Spectral gap of a quantum graph with eleven vertices and 18 wires

The wires are AB, AI, DJ, EG, EJ, GH, GJ, HI of length 1; AD, BC, BF, CD, EF, FI of length 2; BE, CK, DF, HJ of length 3. The Hamiltonian is −d²/dx², with ψ continuous and outgoing slopes that add up to zero at each vertex, so λ₁ = 0. Bound the gap λ₂. Does deleting a wire raise it or lower it?

Bounds are rounded outwards (lower ones down, upper ones up). Percentages and ratios come from the printed bounds.

Cutting CK disconnects the graph, so rearrangement compares it only with an interval of the same length 32 (Nicaise): λ₂ ≥ π²/1024 ≥ 0.00963.

From above, take ψ linear on each wire, with A = −1, B = 0, C = 5, D = 0, E = −2, F = −2, G = −2, H = −2, I = −2, J = −2, K = 12.

wire | ℓ | ∫ψ′² | ∫ψ | ∫ψ²
AB | 1 | 1 | −1/2 | 1/3
AD | 2 | 1/2 | −1 | 2/3
AI | 1 | 1 | −3/2 | 7/3
BC | 2 | 25/2 | 5 | 50/3
BE | 3 | 4/3 | −3 | 4
BF | 2 | 2 | −2 | 8/3
CD | 2 | 25/2 | 5 | 50/3
CK | 3 | 49/3 | 51/2 | 229
DF | 3 | 4/3 | −3 | 4
DJ | 1 | 4 | −1 | 4/3
EF | 2 | 0 | −4 | 8
EG | 1 | 0 | −2 | 4
EJ | 1 | 0 | −2 | 4
FI | 2 | 0 | −4 | 8
GH | 1 | 0 | −2 | 4
GJ | 1 | 0 | −2 | 4
HI | 1 | 0 | −2 | 4
HJ | 3 | 0 | −6 | 12
all | 32 | 105/2 | −1/2 | 977/3

With its mean removed, λ₂ ≤ (105/2)/(977/3 − (−1/2)²/32) = 20160/125053 ≤ 0.1613.

On all such functions, ∫ψ′² − 0.15∫ψ² has the diagonal (2.3, 1.933, 0.9833, 1.933, 2.483, 1.383, 2.85, 2.083, 2.3, 3.033, 0.1833) and the off-diagonals −1.025 for ℓ = 1, −0.55 for ℓ = 2 and −0.4083 for ℓ = 3. Of its pivots 2.30, 1.48, 0.778, 1.23, 2.31, 0.452, 2.08, 1.58, −3.18, 4.97, 0.018, one is negative, so these functions' gap exceeds 0.15. The rest of a general ψ vanishes at the vertices, adds its energy without a cross term, and costs at least π²/9. By Cauchy–Schwarz, 1/λ₂ ≤ 1/0.15 + 9/π², so λ₂ ≥ 0.1319. Dividing the wires into equal elements, the same two arguments give:

length | nodes | lower | upper | width/upper | time
1 | 25 | 0.1435 | 0.1457 | 1.5% | 2 ms
1/2 | 57 | 0.14380 | 0.14433 | 0.37% | 3 ms
1/4 | 121 | 0.14387 | 0.14401 | 0.097% | 10 ms
1/8 | 249 | 0.143889 | 0.143922 | 0.023% | 40 ms

On a wire of length ℓ, a solution of energy k² is fixed by its end values, which allows an exact count. The number of levels below k² is Σ⌊kℓ/π⌋ plus the number of negative Gaussian pivots of the vertex matrix with diagonal Σ cot kℓ and off-diagonals −1/sin kℓ.

Here every kℓ is below π, so only the pivots count.

k | pivots, A to K | count
0.37933 | 6.07, 3.88, 2.03, 3.21, 6.05, 1.07, 5.36, 4.12, −10.4, 12.6, 2.7×10⁻⁵ | 1
0.37934 | 6.07, 3.88, 2.03, 3.21, 6.05, 1.07, 5.36, 4.12, −10.4, 12.6, −2.9×10⁻⁵ | 2

The count alone gives 0.1438912 ≤ λ₂ ≤ 0.1438989, and its lower bound is 15 times the first one.

Deleting a wire removes both a connection and some length. The same count is repeated for each wire that lies on a loop.

deleted | trial ψ at its vertices | new λ₂ ≥ | new λ₂ ≤ | change of midpoint
BC | 0, 5 | 0.093420 | 0.093421 | −35%
CD | 5, 0 | 0.091075 | 0.091076 | −37%
BE | 0, −2 | 0.13974 | 0.13975 | −2.9%
BF | 0, −2 | 0.13767 | 0.13768 | −4.3%
DF | 0, −2 | 0.14254 | 0.14256 | −0.93%
DJ | 0, −2 | 0.11630 | 0.11631 | −19%
AB | −1, 0 | 0.13633 | 0.13634 | −5.3%
AD | −1, 0 | 0.14305 | 0.14306 | −0.58%
AI | −1, −2 | 0.13475 | 0.13476 | −6.4%
EF | −2, −2 | 0.14605 | 0.14606 | +1.5%
EG | −2, −2 | 0.14549 | 0.14550 | +1.1%
EJ | −2, −2 | 0.14515 | 0.14516 | +0.88%
FI | −2, −2 | 0.14620 | 0.14621 | +1.6%
GH | −2, −2 | 0.14589 | 0.14590 | +1.4%
GJ | −2, −2 | 0.14464 | 0.14465 | +0.52%
HI | −2, −2 | 0.14074 | 0.14075 | −2.2%
HJ | −2, −2 | 0.14965 | 0.14966 | +4.0%

Among these, the largest rise is 4.0%, for HJ, and the largest fall is 37%, for CD.